24 electrons with spin and two valleys in a two-dimensional parabolic dot

N = 24 electrons with spin and two valleys have H = Σ½(pᵢ² + rᵢ²) + ΣV(rᵢⱼ) on ℝ², in oscillator units, with V = 0.5/r for each of 276 pair distances r. E is the ground-state energy.

Bounds are rounded outwards (lower ones down, upper ones up), and the constants in the Onsager bound in the safe direction. Gaps come from the printed numbers.

Filling shells gives 4 × 1 + 8 × 2 + 12 × 3 = 56 for V = 0, of which 55 is internal. Keeping fractions x of the internal kinetic energy and y of the trap leaves 55√(xy).

Tangent: convexity in r² gives 1/r ≥ 3/(2 × 2.75) − r²/(2 × 2.75³). Over 276 pairs that uses 24 × 0.5/2.75³ = 0.57701 of the trap, so E ≥ 1 + 55√0.42299 + 207/2.75, at least 112.04.

Pairs: give them 0.3 of the kinetic energy and 0.73 of the trap, as 0.6p²/24 + 0.73r²/48 + 0.5/r each. Its levels are certified to be at least 0.3285 if even and 0.3325 if odd, and the Young diagram [4⁶] allows the most even pairs, (276 − 24)/2 = 126. So E ≥ 1 + 55√(0.7 × 0.27) + 126 × 0.3285 + 150 × 0.3325 ≥ 116.17. Giving them everything, as Hall and Post do, yields 113.59.

Onsager: centre a countercharge 24 on the centre of mass, ρ = 0, with surface density ∝ √(3.55² − ρ²). In the plane its potential is at least 18π(1 − ρ²/25.205)/3.55, and its self-energy is 172.8π/3.55. Spreading each electron on a sphere of radius 3.55/√72 costs at most √72/3.55. As field energy is positive, ΣV + 0.63199 × ½Σρᵢ² ≥ 0.5 × (229.380 − 57.366) up to rounding, so E ≥ 1 + 55√0.36801 + 86.007, at least 120.37.

From above, take the closed-shell determinant at internal frequency Ω. By relative quanta q, with 1/r in units of √(πΩ/2):
q | pairs | ⟨1/r⟩ | product
0 | 261/4 | 1 | 65.250
1 | 105 | 1/2 | 52.500
2 | 99/2 | 1/2 | 24.750
3 | 45 | 3/8 | 16.875
4 | 45/4 | 3/8 | 4.219
The sum is 163.594, so the energy is 1 + 27.5(Ω + 1/Ω) + 102.517√Ω, and Ω = 0.53 gives E ≤ 142.10.

Relative to the shift 142.10 − 56, the gaps are 35% for the tangent, 30% for pairs and 25% for Onsager, so 120.37 ≤ E ≤ 142.10.

For other N:
N | free | tangent point | tangent bound | radius | Onsager | Ω | upper
12 | 20 | 2.25 | 36.07 | 3 | 36.04 | 0.58 | 45.09
23 | 53 | 2.7 | 104.80 | 3.5 | 112.08 | 0.54 | 132.68
25 | 60 | 2.75 | 120.08 | 3.6 | 129.47 | 0.53 | 152.36
48 | 160 | 3.35 | 349.15 | 4.3 | 398.20 | 0.49 | 449.38